Testing a local energy checked on a grid for a linear rotor in an axial field

(a) A linear rotor has H = L² + V with V = −4 cos²θ − 2 cos³θ, in units of its rotational constant. E₀ is its lowest energy. The ground state has no node, so work among functions of θ alone. Here ∇²ψ = ψ″ + ψ′ cot θ, with weight sin θ. With c = cos θ ∈ [−1, 1], V = −2c³ − 4c². Let C be the least value of Hξ/ξ at c = −1, 0 and 1, where ξ > 0 has −ξ′/ξ = (c + 1) sin θ. Prove or refute the claim E₀ ≥ C.
(b) As in (a), with V = −10 cos²θ − 2 cos³θ (which becomes −2c³ − 10c²) and −ξ′/ξ = (3c + 1) sin θ.
(c) As in (a), with V = −16 cos²θ − 2 cos³θ (which becomes −2c³ − 16c²) and −ξ′/ξ = (5c + 1) sin θ.

Bounds are rounded outwards (lower ones down, upper ones up). Gaps and percentages come from the rounded numbers as printed.

(a) The local energy is −2c³ − 4c² + (3c² + 2c − 1) − (−c⁴ − 2c³ + 2c + 1) = c⁴ − c² − 2, with the values
  c = −1: 1 − 1 − 2 = −2
  c = 0: −2
  c = 1: 1 − 1 − 2 = −2
so C = −2. But at c = −1/2 it is 1/16 − 1/4 − 2 = −35/16, which is lower, so Barta's inequality with ξ does not give C.

Take ψ = 1 + 2c + 2c², so that ψ′ = (−4c − 2) sin θ. Averaging over the normalized measure, ⟨cⁿ⁺²⟩/⟨cⁿ⟩ = (n + 1)/(n + 3) and odd moments vanish, so ⟨c²⟩ = 1/3, ⟨c⁴⟩ = 1/5 and ⟨c⁶⟩ = 1/7. Then
  norm = ⟨4c⁴ + 8c³ + 8c² + 4c + 1⟩ = 4/5 + 8/3 + 1 = 67/15
  kinetic = ⟨−16c⁴ − 16c³ + 12c² + 16c + 4⟩ = −16/5 + 4 + 4 = 24/5
  potential = ⟨−8c⁷ − 32c⁶ − 48c⁵ − 40c⁴ − 18c³ − 4c²⟩ = −32/7 − 8 − 4/3 = −292/21
and E₀ ≤ (24/5 − 292/21)/(67/15) = −956/469 < −2.038. That is less than C, so the claim is false.

A valid lower bound. For real W(θ), integrating ‖ψ′ + Wψ‖² by parts gives H = A†A + U, with A = d/dθ + W and U = V + div W − W², where div W = W′ + W cot θ. As A†A ≥ 0, E₀ ≥ inf U, and a number lies under U if the difference can be written with no negative term. With W = (bc + a) sin θ, U = b²c⁴ + (2ab − 2)c³ + (a² − b² + 3b − 4)c² + (2a − 2ab)c − a² − b, and inf U is largest near a = 0.976 and b = 0.966. For W = (c + 1) sin θ,
  div W = 3c² + 2c − 1 and W² = −c⁴ − 2c³ + 2c + 1
  U = c⁴ − c² − 2
  U + 9/4 = c⁴ − c² + 1/4 = (c² − 1/2)² ≥ 0
so E₀ ≥ −9/4 = −2.25.

So −2.250 ≤ E₀ ≤ −2.038, a gap of 5.5% of the zero-point energy (3.85). Numerically (uncertified) E₀ ≈ −2.1519. On the same scale the lower bound misses it by 2.5%, and the upper by 3.0%. C = −2 lies above the numerical E₀ by 3.9% of that scale.

(b) The local energy is −2c³ − 10c² + (9c² + 2c − 3) − (−9c⁴ − 6c³ + 8c² + 6c + 1) = 9c⁴ + 4c³ − 9c² − 4c − 4, with the values
  c = −1: 9 − 4 − 9 + 4 − 4 = −4
  c = 0: −4
  c = 1: 9 + 4 − 9 − 4 − 4 = −4
so C = −4. But at c = 1/2 it is 9/16 + 1/2 − 9/4 − 2 − 4 = −115/16, which is lower, so Barta's inequality with ξ does not give C.

Take ψ = 1 + 3c, so that ψ′ = −3 sin θ. Averaging over the normalized measure, ⟨cⁿ⁺²⟩/⟨cⁿ⟩ = (n + 1)/(n + 3) and odd moments vanish, so ⟨c²⟩ = 1/3 and ⟨c⁴⟩ = 1/5. Then
  norm = ⟨9c² + 6c + 1⟩ = 3 + 1 = 4
  kinetic = ⟨−9c² + 9⟩ = −3 + 9 = 6
  potential = ⟨−18c⁵ − 102c⁴ − 62c³ − 10c²⟩ = −102/5 − 10/3 = −356/15
and E₀ ≤ (6 − 356/15)/4 = −133/30 < −4.43. That is less than C, so the claim is false.

A valid lower bound. With W = (bc + a) sin θ, U = b²c⁴ + (2ab − 2)c³ + (a² − b² + 3b − 10)c² + (2a − 2ab)c − a² − b, and inf U is largest near a = 1.10 and b = 1.89. For W = (2c + 1) sin θ,
  div W = 6c² + 2c − 2 and W² = −4c⁴ − 4c³ + 3c² + 4c + 1
  U = 4c⁴ + 2c³ − 7c² − 2c − 3
  U + 13/2 = 4c⁴ + 2c³ − 7c² − 2c + 7/2 = (c − 5/6)²(c + 1)(4c + 14/3) + (7/27 − 13c/54) ≥ 0
so E₀ ≥ −13/2 = −6.5.

So −6.50 ≤ E₀ ≤ −4.43, a gap of 35% of the zero-point energy (5.98). Numerically (uncertified) E₀ ≈ −6.021. On the same scale the lower bound misses it by 8.0%, and the upper by 27%. C = −4 lies above the numerical E₀ by 34% of that scale.

(c) The local energy is −2c³ − 16c² + (15c² + 2c − 5) − (−25c⁴ − 10c³ + 24c² + 10c + 1) = 25c⁴ + 8c³ − 25c² − 8c − 6, with the values
  c = −1: 25 − 8 − 25 + 8 − 6 = −6
  c = 0: −6
  c = 1: 25 + 8 − 25 − 8 − 6 = −6
so C = −6. But at c = 1/2 it is 25/16 + 1 − 25/4 − 4 − 6 = −219/16, which is lower, so Barta's inequality with ξ does not give C.

Take ψ = 1 + 6c, so that ψ′ = −6 sin θ. Averaging over the normalized measure, ⟨cⁿ⁺²⟩/⟨cⁿ⟩ = (n + 1)/(n + 3) and odd moments vanish, so ⟨c²⟩ = 1/3 and ⟨c⁴⟩ = 1/5. Then
  norm = ⟨36c² + 12c + 1⟩ = 12 + 1 = 13
  kinetic = ⟨−36c² + 36⟩ = −12 + 36 = 24
  potential = ⟨−72c⁵ − 600c⁴ − 194c³ − 16c²⟩ = −120 − 16/3 = −376/3
and E₀ ≤ (24 − 376/3)/13 = −304/39 < −7.79. That is less than C, so the claim is false.

A valid lower bound. With W = (bc + a) sin θ, U = b²c⁴ + (2ab − 2)c³ + (a² − b² + 3b − 16)c² + (2a − 2ab)c − a² − b, and inf U is largest near a = 1.13 and b = 2.65. For W = (8c/3 + 1) sin θ,
  div W = 8c² + 2c − 8/3 and W² = −64c⁴/9 − 16c³/3 + 55c²/9 + 16c/3 + 1
  U = 64c⁴/9 + 10c³/3 − 127c²/9 − 10c/3 − 11/3
  U + 177/16 = (64/9)(c² + 15c/64 − 1)² + (161/576)(c + 1)(1 − c) + 1/192 ≥ 0
so E₀ ≥ −177/16 > −11.07.

So −11.07 ≤ E₀ ≤ −7.79, a gap of 43% of the zero-point energy (7.56). Numerically (uncertified) E₀ ≈ −10.443. On the same scale the lower bound misses it by 8.3%, and the upper by 35%. C = −6 lies above the numerical E₀ by 59% of that scale.